Raising a lower bound a few Pauli strings at a time: one Si–H σ bond and one Si–Si π bond of disilene with its Si2–H5 and Si2–H6 bonds stretched to 1.65 Å

Disilene (H₄Si₂, SMILES [SiH2]=[SiH2], with its heavy atoms numbered from the left), with its Si2–H5 and Si2–H6 bonds stretched from 1.47 to 1.65 Å. Bond lengths in Å: Si1–Si2 2.20. We keep 4 electrons in 4 atom-centred combinations of RHF/cc-pVDZ orbitals, and freeze the other 28. They are 1 = sp(Si2→H6), 2 = s(H6), 3 = sp(Si1), 4 = sp(Si2).

We keep only the states in which each of the orbital pairs (1, 2) and (3, 4) holds one up and one down electron. Each electron is then a qubit, which is 0 in the first orbital of its pair and 1 in the second. Qubits 1 and 2 are the pairs' up electrons, and 3 and 4 their down electrons. Leaving out states can only raise the energy, so a lower bound for these qubits is not one for the whole active space. In Pauli strings, with rounded coefficients in millihartree and without its constant or any very small terms, H is defined as the average of this sum and its image under the exchange of qubits 1 ↔ 3 and 2 ↔ 4:
−501 X1 + 57 Z1 + 161 X2 − 4 Z2 − 2 Z1X2 − 14 Z1Z2 + 12 X1X3 + 3 X1Z3 + 118 Z1Z3 + 2 X1X4 + 2 X1Z4 − 27 Z1Z4 + 5 X2X4 + 89 Z2Z4

E₀ is the lowest eigenvalue of this H. Its energy is linear in the moments, the expectation values of Pauli strings. As H is real, we can take the state to be real, so that strings with an odd number of Y's have moment zero. We also average the state over the exchange, so that a string and its image have the same moment. Minimizing ⟨H⟩ over all values of the moments that meet a chosen set of necessary conditions is a semidefinite program, and gives a lower bound (the moment or sum-of-squares hierarchy, or bootstrap).

The conditions that we impose are:
- Box bounds: every moment is within ±1.
- The square O†O has ⟨O†O⟩ ≥ 0 for every real combination O of the operators in a chosen basis, so that their moment matrix ⟨A†B⟩ is positive semidefinite. The basis can hold 1 and any string on one or two qubits, times i if it has an odd number of Y's. Products follow from X² = Y² = Z² = 1, XY = iZ, YZ = iX and ZX = iY. A moment enters the program when it first appears in H or in a condition, so a larger basis can bring new unknowns. So we test a candidate on the known part of its matrix, leaving out the operators whose products with it are new moments.

This H is small enough to diagonalize, so we do that first. To make a trial state, we take the main kets of the exact lowest state, and optimize and round their amplitudes. This trial state, which we don't normalize, gives an upper bound. Its kets give the qubits in order, with Z = 1 on 0 and Z = −1 on 1.
ψ = 50|0110⟩ + 50|1001⟩ + 47|1100⟩ + 47|0011⟩ + 43|1110⟩ + 43|1011⟩ + 35|0100⟩ + 35|0001⟩ − 29|1000⟩ − 29|0010⟩ − 29|1101⟩ − 29|0111⟩ − 27|1111⟩ − 24|1010⟩ − 22|0000⟩ − 20|0101⟩
Its energy is U ≈ −686.169. By the gap we mean U minus the lower bound, and by a gain or loss a rise or fall of the lower bound. We also use E₀ to judge our progress and decide when to stop.

We start with these operators in the basis:
Basis: 1
The bound is then −997.

At each step we look for single operators or small groups that would rule out the current minimizer, and shortlist them, mainly by cheap estimates that use ψ. We try each candidate by solving again, and keep the one that raises the bound most per operator. Those that we show or work through are picked afterwards: the winner, and a sample that favours large gains and violations. Choices are made before rounding, and ties or very near ties are broken arbitrarily. Gains, losses and computed bounds follow from the rounded gaps, so a very small gain or loss shows as zero. Moments, matrix entries, weights and other diagnostics are each rounded from unrounded values, so they can disagree in the last digits, or show as zero when small. Numbers are computed in floating point unless they are called proved. Proved bounds are rounded outwards, and the windows between them come from the printed numbers. By the minimizer we mean the optimal moments, taken near their analytic centre if they aren't unique.

The dual solution is a certificate: it writes ⟨H⟩ as the bound plus nonnegative terms, such as weighted squares. A term's slack is its value in ψ, so the slacks add up to the gap and show where the bound, or ψ, falls short. In a tight certificate, an operator's square can therefore have a large weight only if the operator nearly annihilates ψ. A certificate's split into squares isn't unique, so squares that we quote in different places can come from different splits.

Step 1. The gap is 311. We try 22 candidates, and show 11.
Terms with most slack, taking at most one from each block: 118(1 + ⟨Z1Z3⟩) has 93; 57(1 + ⟨Z1⟩) has 52; 89(1 + ⟨Z2Z4⟩) has 47.
(a) The minimizer has ⟨Z2⟩ = 1 (0.00 in ψ), ⟨Z1Z2⟩ = 1 (−0.02 in ψ), ⟨Z1Z4⟩ = 1 (0.04 in ψ), ⟨Z1⟩ = −1 and ⟨Z2Z4⟩ = −1. For O = Z4 + Z1Z4 − Z2Z4 − 1,
⟨O†O⟩ = 4 + 2⟨Z1⟩ − 4⟨Z2⟩ − 2⟨Z1Z2⟩ − 2⟨Z1Z4⟩ + 2⟨Z2Z4⟩ = 4.00 − 2.00 − 4.00 − 2.00 − 2.00 − 2.00 = −8.00, against 2.9 in ψ.
Adding Z4, Z1Z4 and Z2Z4 would constrain ⟨Z1⟩, ⟨Z2Z4⟩, ⟨Z1Z4⟩, ⟨Z1Z2⟩ and ⟨Z2⟩, whose box-bound terms have slack 52 + 47 + 26 + 14 + 4 = 143. They gain 42, though none of them helps alone.
(b) The minimizer has ⟨Z1Z3⟩ = −1 (−0.21 in ψ) and ⟨X1⟩ = 1. For O = X1 − 0.7 iY1Z3 − 0.7,
⟨O†O⟩ = 1.98 + 1.4⟨Z1Z3⟩ − 1.4⟨X1⟩ = 1.98 − 1.40 − 1.40 = −0.82, against 0.32 in ψ.
Adding X1 and iY1Z3 would constrain ⟨Z1Z3⟩ and ⟨X1⟩, whose box-bound terms have slack 93 + 14 = 107. They gain 104, though neither helps alone.
Gains from other candidates: Z1 and Z3 → 54; Z1, Z1Z2 and Z1Z4 → 42; Z1 and Z1Z3 → 54; Z2, Z2Z3 and Z2Z4 → 42; X3 and iZ1Y3 → 104; Z3 and Z1Z3 → 54; Z3, Z1Z3 and Z2Z3 → 86; Z4, Z2Z4 and Z3Z4 → 42; iY1Z3 and Z1Z3 → 104.
We keep X1 and iY1Z3. To see why X1 and the constant go together, note that X1|1110⟩ = |0110⟩. These kets have amplitudes 43 and 50 in ψ, so they cancel in X1 − 0.86. Its square averages to 0.068 in ψ, against 1.0 for X1 alone. The new certificate has X1 in the square of X1 − 0.23 iY1Z3 − 0.97, with weight 257, and its cross terms with X1 supply all of the coefficient −501 of ⟨X1⟩ in ⟨H⟩.

In tables, O combines the new operators, and perhaps some already in the basis, so that its square has a negative average at the minimizer.

Step 2. The gap is 206.5. We try 24 candidates, and show 8.
Terms with most slack: 57(1 + ⟨Z1⟩) has 52; 89(1 + ⟨Z2Z4⟩) has 47.
The off-diagonal moments that lower the minimizer's energy most, relative to ψ, are ⟨X1X3⟩ = −1 (0.99 in ψ; coefficient 12 in ⟨H⟩, counting every term with this moment), ⟨X2⟩ = −1 (−0.88 in ψ; coefficient 161 in ⟨H⟩) and ⟨X2X4⟩ = −1 (1.00 in ψ; coefficient 5 in ⟨H⟩).
The minimizer has ⟨Z1Z2⟩ = 1 (−0.02 in ψ), ⟨Z1Z4⟩ = 1 (0.04 in ψ) and ⟨Z2Z4⟩ = −1 (−0.47 in ψ). For O = X1 + iY1Z2 + iY1Z4,
⟨O†O⟩ = 3 − 2⟨Z1Z2⟩ − 2⟨Z1Z4⟩ + 2⟨Z2Z4⟩ = 3.00 − 2.00 − 2.00 − 2.00 = −3.00, against 2.0 in ψ.
Adding iY1Z2 and iY1Z4 would constrain ⟨Z2Z4⟩, ⟨Z1Z4⟩ and ⟨Z1Z2⟩, whose box-bound terms have slack 47 + 26 + 14 = 87. They gain 40.7, and separately they gain 17.0 and 32.5.
Other candidates:
add | O | ⟨O†O⟩ | in ψ | gain
iY1 | iY1 − 0.8 X1 + 0.8 iY1Z3 | −1.2 | 1.8 | 54.9
iY1, iY1Z2 | X1 − iY1 + iY1Z2 | −3.0 | 2.9 | 75.9
iY1, iY1Z4 | X1 − iY1 + iY1Z4 | −3.0 | 2.8 | 91.3
Z1 | Z1 + 0.7 iY1Z3 + 0.7 | −0.82 | 1.7 | 46.8
Z4 | X1 + Z4 − 1 | −2.9 | 1.1 | 3.9
iY1Z2 | iY1Z2 + 0.8 X1 − 0.8 iY1Z3 | −1.2 | 2.0 | 17.0
X1Z4 | X1 − X1Z4 − 1 | −2.9 | 1.1 | 3.9
We keep iY1.

Step 3. The gap is 151.6. We try 29 candidates, and show 8.
Off the diagonal, the energy is lowered most by ⟨X1X3⟩ = −1 (0.99 in ψ; coefficient 12 in ⟨H⟩), ⟨X2⟩ = −1 (−0.88 in ψ; coefficient 161 in ⟨H⟩) and ⟨X2X4⟩ = −1 (1.00 in ψ; coefficient 5 in ⟨H⟩).
The minimizer has ⟨Z1X2⟩ = 1 (0.07 in ψ; coefficient −2 in ⟨H⟩) and ⟨X1⟩ = 0.97. For O = X1 + Z1X2 − 1.4,
⟨O†O⟩ = 3.96 − 2.8⟨X1⟩ − 2.8⟨Z1X2⟩ = 3.96 − 2.72 − 2.80 = −1.56, against 1.0 in ψ.
Adding Z1X2 would bring in the new moments ⟨X1X2⟩ and ⟨X1X2Z3⟩, and constrain ⟨Z1X2⟩, whose box-bound term has slack 2. It gains 1.5.
Other candidates:
add | O | ⟨O†O⟩ | in ψ | gain
Z1 | Z1 − 0.7 iY1 + 0.7 iY1Z3 | −0.71 | 0.56 | 2.7
X2, iY2Z4 | X2 − 0.7 iY2Z4 + 0.7 | −0.82 | 0.085 | 66.0
Z1Z2 | X1 + Z1Z2 − 1.4 | −1.6 | 1.3 | 10.4
X1Z3 | X1 − X1Z3 − 1.4 | −1.4 | 1.1 | 2.6
X1Z4 | X1 − X1Z4 − 1 | −2.9 | 1.1 | 6.2
iY1Z4 | iY1Z4 + 0.6 X1 − 0.6 iY1 − 0.6 iY1Z3 | −1.8 | 1.8 | 36.4
iY2Z4, Z2Z4 | Z2Z4 + 0.7 iY2Z4 + 0.7 | −0.82 | 0.085 | 66.0
We keep iY1Z4.

Step 4. The gap is 115.2. We try 30 candidates, and show 11.
Terms with most slack: 89(1 + ⟨Z2Z4⟩) has 47; 12(1 + ⟨X1X3⟩) has 24.
(a) The minimizer has ⟨Z2Z4⟩ = −1 (−0.47 in ψ) and ⟨X2⟩ = −1. For O = X2 − 0.7 iY2Z4 + 0.7,
⟨O†O⟩ = 1.98 + 1.4⟨Z2Z4⟩ + 1.4⟨X2⟩ = 1.98 − 1.40 − 1.40 = −0.82, against 0.085 in ψ.
Adding X2 and iY2Z4 would bring in 4 new moments, and constrain ⟨Z2Z4⟩ and ⟨X2⟩, whose box-bound terms have slack 47 + 19 = 66. They gain 66.1, though neither helps alone.
(b) The minimizer has ⟨X1X3⟩ = −1 (0.99 in ψ; coefficient 12 in ⟨H⟩) and ⟨X1⟩ = 0.98. For O = X1 + X3 − 1,
⟨O†O⟩ = 3 + 2⟨X1X3⟩ − 4⟨X1⟩ = 3.00 − 2.00 − 3.92 = −2.92, against 1.1 in ψ.
Adding X3 would bring in the new moment ⟨Y1Y3⟩, and constrain ⟨X1X3⟩, whose box-bound term has slack 24. It gains 23.5.
Gains from other candidates: Z3 → 2.8; iY1X2 → 1.9; iY1Z2 → 8.3; X1X3 → 26.3; iZ1Y3 → 5.4; Y1Y4 → 7.9; Z1Z4 → 2.0; iY2Z4 and Z2Z4 → 66.1; iZ2Y4 and Z2Z4 → 66.1.
We keep X2 and iY2Z4.

Step 5. The gap is 49.1. We try 39 candidates, and show 10.
Terms with most slack: 12(1 + ⟨X1X3⟩) has 24; 5.0(1 + ⟨X2X4⟩) has 10.
Off the diagonal, the energy is lowered most by ⟨X1X3⟩ = −1 (0.99 in ψ; coefficient 12 in ⟨H⟩), ⟨X2X4⟩ = −1 (1.00 in ψ; coefficient 5 in ⟨H⟩), ⟨X1⟩ = 0.982 (0.972 in ψ; coefficient −501 in ⟨H⟩) and ⟨X1Z3⟩ = −1 (−0.10 in ψ; coefficient 3 in ⟨H⟩).
add | O | ⟨O†O⟩ | in ψ | gain
Z1 | Z1 − 0.6 iY1 − 0.6 X2 + 0.6 iY1Z4 | −1.6 | 0.83 | 6.5
X3 | X1 + X3 − 1 | −2.9 | 1.1 | 23.8
Z3 | X1 + 0.7 Z3 − 0.7 | −0.73 | 0.56 | 2.7
X1X2, X2X3 | X2 − X1X2 − X2X3 | −2.9 | 1.1 | 25.3
X1Z2 | iY1 + X1Z2 − 0.6 X1 − 0.5 X2 | −0.11 | 2.0 | 0.1
Z1X2 | X1 + Z1X2 − 1.4 | −1.6 | 1.0 | 1.7
X1X3 | X1 − X1X3 − 1 | −2.9 | 1.1 | 26.2
X1Z3 | X1 − X1Z3 − 1.4 | −1.5 | 1.1 | 2.7
Y1Y3 | iY1Z3 + 0.7 Y1Y3 − 0.7 iY1Z4 | −0.76 | 0.64 | 6.4
iY2X3 | X2 − 0.8 iY2X3 + 0.7 | −0.70 | 0.90 | 1.0
We keep X1X3. Note that X1X3|1011⟩ = X1|1001⟩. These kets have amplitudes 43 and 50 in ψ, so they cancel in X1X3 − 0.86 X1. Its square averages to 0.068 in ψ, against 1.0 for X1X3 alone. The new certificate has X1X3 in the square of X1 − 0.77 X1X3 − 0.17 iY1Z3 − 0.23 + …, with weight 34, and its cross terms with X1X3 supply all of the coefficient 12 of ⟨X1X3⟩ in ⟨H⟩.

Step 6. The gap is 22.88. We try 44 candidates, and show 10.
Terms with most slack: 5.0(1 + ⟨X2X4⟩) has 10; the square of iY1Z3 − 0.95 X1 − 0.82 iY1Z4 + 1.13 + … with weight 6.3 has 8.
Off the diagonal, the energy is lowered most by ⟨X2X4⟩ = −1 (1.00 in ψ; coefficient 5 in ⟨H⟩), ⟨X1⟩ = 0.980 (0.972 in ψ; coefficient −501 in ⟨H⟩), ⟨X1Z4⟩ = −1 (0.00 in ψ; coefficient 2 in ⟨H⟩) and ⟨Z1X2⟩ = 1 (0.07 in ψ; coefficient −2 in ⟨H⟩).
add | O | ⟨O†O⟩ | in ψ | gain
Z1 | Z1 − 0.6 iY1 − 0.6 X2 + 0.6 iY1Z4 | −1.5 | 0.83 | 4.17
X4 | X1 + X2 + X4 | −2.7 | 1.6 | 7.79
X4, X2X4 | X2 + X4 + X2X4 + 1 | −7.0 | 1.0 | 10.28
X1X2 | X1X2 + 0.7 iY1 − 0.7 X2 | −0.79 | 0.52 | 1.89
iY1X3 | X1 + iY1 − X1X3 − iY1X3 | −0.39 | 0.036 | 0.41
Z1X3 | Z1X3 − 0.9 X1 − 0.9 iY1 + 1 | −0.17 | 0.019 | 0.40
X1X4 | X1X4 − 0.8 X1X3 + 1.7 | −0.16 | 0.29 | 0.18
iZ1Y4 | iY1Z4 − 0.7 iY1Z3 + 0.7 iZ1Y4 | −0.81 | 0.80 | 1.74
X2X4 | X2 + X2X4 + 1 | −2.5 | 1.5 | 10.00
Z3X4 | X1X3 + Z3X4 − 1.4 | −1.6 | 1.0 | 1.94
We keep X2X4. The new certificate has X2X4 in the square of X2 + 0.63 X2X4 − 0.48 iY2Z4 + 0.25, with weight 64, and its cross terms with X2X4 supply 80 of the coefficient 161 of ⟨X2⟩ in ⟨H⟩.

Step 7. The gap is 12.88. We try 49 candidates, and show 11.
(a) The minimizer has ⟨Z1Z2⟩ = 0.99 (−0.02 in ψ) and ⟨X1⟩ = 0.98. For O = iY1Z3 + 0.7 Y1Y3 − 0.7 iY1Z4,
⟨O†O⟩ = 1.98 − 1.4⟨X1⟩ − 1.4⟨Z1Z2⟩ = 1.98 − 1.37 − 1.39 = −0.78, against 0.64 in ψ.
Adding Y1Y3 would bring in the new moments ⟨Y1Y3⟩, ⟨Y1X2Y3⟩ and ⟨Y1X2Y3X4⟩. It gains 7.10.
(b) The minimizer has ⟨X1Z4⟩ = −1 (0.00 in ψ; coefficient 2 in ⟨H⟩) and ⟨X1X2X3X4⟩ = 0.98. For O = X1X3 − 0.7 X2X4 + 0.7 X3Z4,
⟨O†O⟩ = 1.98 − 1.4⟨X1X2X3X4⟩ + 1.4⟨X1Z4⟩ = 1.98 − 1.37 − 1.40 = −0.79, against 0.59 in ψ.
Adding X3Z4 would bring in 4 new moments. It gains 1.88.
Gains from other candidates: Z1 → 4.17; X3 → 0.74; iY1Z2 → 7.74; Z1Z2 → 6.25; Z1X3 → 0.40; iZ1Y3 → 6.81; Z1X4 → 2.28; X3X4 → 0.36; Z3Z4 → 6.37.
We keep iY1Z2. The new certificate has iY1Z2 in the square of X1 − 0.23 iY1Z3 + 0.03 iY1Z2 − 0.97 + …, with weight 137.

Step 8. The gap is 5.14. We try 50 candidates, and show 9.
Off the diagonal, the energy is lowered most by ⟨X1Z4⟩ = −1 (0.00 in ψ; coefficient 2 in ⟨H⟩), ⟨Z1X2⟩ = 1 (0.07 in ψ; coefficient −2 in ⟨H⟩), ⟨X1X4⟩ = −1 (−0.86 in ψ; coefficient 2 in ⟨H⟩) and ⟨X1Z3⟩ = −0.16 (−0.10 in ψ; coefficient 3 in ⟨H⟩).
add | O | ⟨O†O⟩ | in ψ | gain
Z1 | Z1 + 0.9 iY1Z4 − 0.8 iY1 | −1.6 | 0.90 | 3.45
X4 | X4 + 0.9 X1 − 0.6 X2 − 0.5 X1X3 | −0.19 | 0.078 | 0.30
Z4, X1Z4 | X1 + Z4 − X1Z4 − 1 | −5.9 | 0.12 | 2.08
X1X2 | X1X2 + 0.7 iY1 + 0.7 X2X4 | −0.82 | 0.69 | 2.08
iY1X3 | iY1X3 + 0.9 iY1Z2 − 0.8 iY1 | −1.6 | 0.90 | 1.63
Z1X3 | Z1X3 − 0.9 iY1 − 0.8 X1 + 0.9 | −0.11 | 0.014 | 0.28
iZ1Y4 | iY1Z4 + 0.7 iZ1Y4 − 0.6 iY1 + 0.6 iY1Z2 | −0.75 | 0.45 | 0.37
X2Z3 | X2X4 − 0.7 X1X3 − 0.7 X2Z3 | −0.80 | 0.50 | 1.88
X2Z4 | X2 + 0.7 X2X4 − 0.7 X2Z4 − 0.7 iY2Z4 | −0.64 | 0.58 | 0.13
We keep Z1. Note that Z1|1110⟩ = iY1|0110⟩. These kets have amplitudes 43 and 50 in ψ, so they cancel in Z1 − 0.86 iY1. Its square averages to 0.068 in ψ, against 1.0 for Z1 alone. The new certificate has Z1 in the square of X1 − 0.94 Z1 + 0.69 iY1 + 0.19 X2 − 0.71 + …, with weight 5.5, and its cross terms with Z1 supply all of the coefficient −2 of ⟨Z1X2⟩ in ⟨H⟩.

Step 9. The gap is 1.690. We try 51 candidates, and show 10.
Terms with most slack: the square of X1 − 0.53 X2 + 0.46 Z1 − 1.44 + … with weight 13 has 0.88; 2.0(1 + ⟨X1X4⟩) has 0.29.
Off the diagonal, the energy is lowered most by ⟨X1Z4⟩ = −0.69 (0.00 in ψ; coefficient 2 in ⟨H⟩), ⟨X1X4⟩ = −1 (−0.86 in ψ; coefficient 2 in ⟨H⟩) and ⟨X1Z3⟩ = −0.14 (−0.10 in ψ; coefficient 3 in ⟨H⟩).
add | O | ⟨O†O⟩ | in ψ | gain
X3 | X2 + 0.9 X3 − 0.4 iY2Z4 | −0.21 | 0.049 | 0.345
Z4 | X1 − 0.8 X2X4 + 0.6 Z4 | −0.37 | 0.44 | 0.994
X1X4 | X1X4 − X2X4 + 1.9 | −0.29 | 0.27 | 0.307
X1Z4 | X2X4 − 0.7 X1Z4 − 1.2 | −0.63 | 0.53 | 0.961
Y1Y4 | iY1Z4 + 0.7 Z1 − 0.7 Y1Y4 + 0.5 iY1Z2 | −0.65 | 0.52 | 0.966
iZ1Y4 | iY1Z4 + 0.7 iZ1Y4 + 0.6 Z1 + 0.5 iY1Z2 | −0.78 | 0.42 | 0.865
Z1Z4 | iY1 − Z1 − iY1Z4 + Z1Z4 | −0.58 | 0.12 | 0.508
iY2X3 | X2 − 0.7 iY2X3 − 0.5 iY2Z4 + 0.7 | −0.65 | 0.52 | 0.748
Z2X3 | X2X4 − 0.7 Z2X3 − 1.2 | −0.63 | 0.53 | 0.947
iY2X4 | X2X4 − 0.5 iY2X4 − 0.9 | −0.25 | 0.26 | 0.613
We keep Z4. The new certificate has Z4 in the square of X1 − 0.66 X2X4 + 0.03 Z4 − 0.31 + …, with weight 30, and its cross terms with Z4 supply all of the coefficient 2 of ⟨X1Z4⟩ in ⟨H⟩.

Step 10. The gap is 0.696. We try 51 candidates, and show 11.
Terms with most slack: 2.0(1 + ⟨X1X4⟩) has 0.29; the square of X1 − 0.23 iY1Z3 − 0.16 X2 − 0.99 + … with weight 216 has 0.22.
(a) The minimizer has ⟨X1X4⟩ = −1 (−0.86 in ψ; coefficient 2 in ⟨H⟩) and ⟨Z2Z4⟩ = −0.48. For O = X2 + 0.9 X3 − 0.4 iY2Z4,
⟨O†O⟩ = 1.97 + 1.8⟨X1X4⟩ + 0.8⟨Z2Z4⟩ = 1.97 − 1.80 − 0.38 = −0.21, against 0.049 in ψ.
Adding X3 would bring in the new moment ⟨Y1Y3⟩, and constrain ⟨X1X4⟩, whose box-bound term has slack 0.29. It gains 0.330.
(b) The minimizer has ⟨X1Z2⟩ = −0.24 (−0.01 in ψ; coefficient 0 in ⟨H⟩), ⟨X1X3⟩ = 0.98 and ⟨X1Z4⟩ = −0.05. For O = X1Z2 − X1X3 − Z2X3 + 1,
⟨O†O⟩ = 4 − 4⟨X1Z4⟩ − 4⟨X1X3⟩ + 4⟨X1Z2⟩ = 4.00 + 0.20 − 3.92 − 0.96 = −0.68, against 0.020 in ψ.
Adding X1Z2 and Z2X3 would bring in 6 new moments. They gain 0.026, and separately they gain 0.025 and 0.020. The new minimizer satisfies this square mainly by moving ⟨X1Z2⟩ from −0.24 to −0.04.
Gains from other candidates: X4 → 0.303; X1X2 and X1X4 → 0.305; Z1Z2 → 0.058; X1X4 → 0.303; X1X4 and X3X4 → 0.305; iX1Y4 → 0.023; iZ1Y4 → 0.274; iX2Y4 → 0.082; X3X4 → 0.297.
We keep X3. The new certificate has X3 in the square of X2X4 + 0.66 X1X3 − 0.52 X3 − 0.45 X2 − 1.94 + …, with weight 4.2, and its cross terms with X3 supply all of the coefficient 2 of ⟨X1X4⟩ in ⟨H⟩.

If a square averages to −v at the minimizer, forcing it up to zero should raise the bound by about kv²/2, where k is its stiffness. A new operator often gains more than that, since it allows other squares too. One extra solve gives the stiffness of every square: 1/k = gᵀ(∇²Φ)⁻¹g, where g is the gradient of that average with respect to the independent moments, and Φ = −μ Σ log det is the interior-point solver's barrier, summed over the blocks and scalar inequalities, at the central path's point with μ = gap/200. These estimates can be a poor guide, so we leave them out at steps where box bounds account for much of the gap, and out of a step's table, or its set of worked examples, if that has an estimate far above the gap.

Step 11. The gap is 0.366. We try 50 candidates, and show 6.
Terms with most slack: the square of X1 − 0.23 iY1Z3 − 0.2 X2 − 1.02 + … with weight 220 has 0.19.
Off the diagonal, the energy is lowered most by ⟨X1X3⟩ = 0.984 (0.991 in ψ; coefficient 12 in ⟨H⟩), ⟨X1Z4⟩ = −0.031 (0.000 in ψ; coefficient 2 in ⟨H⟩) and ⟨Z1X2⟩ = 0.085 (0.068 in ψ; coefficient −2 in ⟨H⟩).
add | lowest eigenvector of the enlarged matrix | eigenvalue −v | eigenvector's square in ψ | k | kv²/2 | gain
Z2, X1Z2, Z2X3 | 0.6 X1Z2 − 0.3 X1 − 0.3 X1X3 + 0.4 + … | −0.12 | 0.006 | 3.0 | 0.022 | 0.046
Y1Y2 | 0.6 iY1Z2 − 0.5 Y1Y2 + 0.4 Z1 − 0.4 iY1 + … | −0.048 | 0.0089 | 25 | 0.029 | 0.152
Z1Z2 | 0.5 Z1Z2 − 0.5 Z1 − 0.5 iY1Z2 + 0.5 iY1 + … | −0.078 | 0.025 | 4.7 | 0.014 | 0.040
Y1Y4 | 0.5 iY1Z4 + 0.5 X1X3 − 0.4 Y1Y4 − 0.3 X2X4 + … | −0.059 | 0.0031 | 170 | 0.30 | 0.168
Z1Z4 | 0.5 X2X4 + 0.5 Z1Z4 − 0.5 iY1Z4 − 0.4 X3 + … | −0.051 | 0.018 | 57 | 0.074 | 0.084
X3Z4 | 0.5 X3Z4 − 0.5 Z4 − 0.4 X3 + 0.4 + … | −0.11 | 0.014 | 4.3 | 0.026 | 0.021
We keep Y1Y4. The new certificate has Y1Y4 in the square of iY1Z4 − 0.9 Y1Y4 − 0.81 X2 − 0.77 X2X4 + …, with weight 25, and its cross terms with Y1Y4 supply 45 of the coefficient 161 of ⟨X2⟩ in ⟨H⟩.

Step 12. The gap is 0.198. We try 50 candidates, and show 6.
Terms with most slack: the square of X1 − 0.23 iY1Z3 − 0.07 iY1 − 0.97 + … with weight 250 has 0.14.
Off the diagonal, the energy is lowered most by ⟨Z1X2⟩ = 0.092 (0.068 in ψ; coefficient −2 in ⟨H⟩), ⟨X1X3⟩ = 0.9886 (0.9906 in ψ; coefficient 12 in ⟨H⟩) and ⟨X1Z4⟩ = −0.008 (0.000 in ψ; coefficient 2 in ⟨H⟩).
add | eigenvector | −v | in ψ | k | kv²/2 | gain
iY3 | 0.5 iY1 − 0.5 Z1 − 0.4 X2X4 − 0.2 iY3 + … | −0.010 | 0.0008 | 1100 | 0.055 | 0.101
Z3 | 0.5 Z1 + 0.5 X2X4 − 0.5 iY1 + 0.2 Z3 + … | −0.016 | 0.0013 | 910 | 0.12 | 0.109
Z1Z2 | 0.5 Z1Z2 − 0.5 iY1Z2 − 0.4 X2X4 + 0.4 X3 + … | −0.027 | 0.017 | 7.2 | 0.003 | 0.005
iY1X3 | 0.5 iY1X3 − 0.5 Z1 + 0.4 X1 − 0.4 X2X4 + … | −0.012 | 0.0012 | 1100 | 0.079 | 0.108
Z1X3 | 0.5 Z1X3 + 0.5 iY1Z4 − 0.4 Y1Y4 − 0.4 iY1 + … | −0.032 | 0.0024 | 3.7 | 0.002 | 0.096
X1Z4 | 0.5 X1X3 − 0.5 X3 − 0.4 X1Z4 + 0.4 Z4 + … | −0.032 | 0.012 | 2.7 | 0.001 | 0.003
We keep Z3. The new certificate has Z3 in the square of Z1 − 0.92 iY1 + 0.23 Z3 + 0.63 + …, with weight 49.

With 14 operators added, the bound is −686.258 and the gap is 0.089. We stop here, because little is left to gain in this way.

Putting every allowed operator into the basis would leave a gap of 0.032.

To see which of the first 11 choices still matter, we take each out of the final basis in turn:
operators | gain when added | loss if removed now
X1, iY1Z3 | 104 | 8.68
iY1 | 54.9 | 0.181
iY1Z4 | 36.4 | 0.802
X2, iY2Z4 | 66.1 | 12.14
X1X3 | 26.2 | 1.403
X2X4 | 10.00 | 10.01
iY1Z2 | 7.74 | 4.15
Z1 | 3.45 | 1.934
Z4 | 0.994 | 0.025
X3 | 0.330 | 0.305
Y1Y4 | 0.168 | 0.152

For a proof in whole numbers, we take the conditions that we chose, and leave out operators or split blocks wherever that loses little. We then search for whole numbers near their sum-of-squares certificate for 40⟨H⟩, by lattice reduction and simulated annealing, having found nothing good enough for 10⟨H⟩ or 20⟨H⟩. Each Gram matrix W below is given by its lower triangle. It is positive semidefinite, since in Gaussian elimination every pivot is positive, and so Σ W_AB ⟨A†B⟩ ≥ 0.

X1: 8455
1: −7320 6643
Z1: −923 1345 2204
X2: −1 366 −40 2005
iY1: 155 −646 −2034 44 1940
iY1Z4: 423 −292 −5 −215 −20 1719
Y1Y4: −75 0 −39 228 33 −1500 1321
X2X4: 66 148 −11 1354 7 −228 235 1026
iY2Z4: 18 −196 −4 −968 0 110 −115 −655 468
iY1Z3: −1866 1624 297 −12 −127 −95 20 −1 0 427
iY1Z2: 168 −113 −6 −110 −3 812 −710 −115 56 −39 384
X1X3: −757 514 −60 −1 99 0 −16 11 −4 201 0 346
X3: −265 239 −204 40 234 −22 0 −66 −13 0 −5 −145 247
Z3: 66 77 494 0 −479 0 0 11 −5 8 −2 −46 −59 121
Z4: 45 −57 −78 0 71 0 2 0 1 −13 0 0 6 −17 3
Pivots: 8455, 306, 1128, 1144, 1.5, 1559, 0.71, 47, 0.31, 1.1, 0.12, 0.67, 0.19, 0.31, 0.02

Subtract the averages of all these from 40⟨H⟩. For example, these coefficients of 40⟨H⟩ split as follows:
⟨X1⟩: −20040 = −20034 (Gram matrices) − 6 (remainder)
⟨X2⟩: 6440 = 6440 (Gram matrices)
⟨Z1X2⟩: −80 = −80 (Gram matrices)
⟨X1X3⟩: 480 = 498 (Gram matrices) − 18 (remainder)
⟨X1Z3⟩: 120 = 120 (Gram matrices)
⟨X1X4⟩: 80 = 80 (Gram matrices)
⟨X1Z4⟩: 80 = 80 (Gram matrices)
⟨X2X4⟩: 200 = 296 (Gram matrices) − 96 (remainder)
⟨Z2Z4⟩: 3560 = 3560 (Gram matrices)
The remainder is −27309 − 6⟨X1⟩ + 2⟨X1X2⟩ − 18⟨X1X3⟩ − 96⟨X2X4⟩ + 2⟨X1X2X3⟩ − 22⟨X1X2X3X4⟩, which by the box bounds is at least −27455.
So E₀ ≥ −27455/40. The computed bound was −686.258, so this shorter proof gives up 0.117.

With the trial state, we have proved −686.375 ≤ E₀ ≤ −686.169, a window of 0.206. Our earlier diagonalization gave E₀ ≈ −686.202, so the lower bound is off by 0.173 and the upper by 0.033.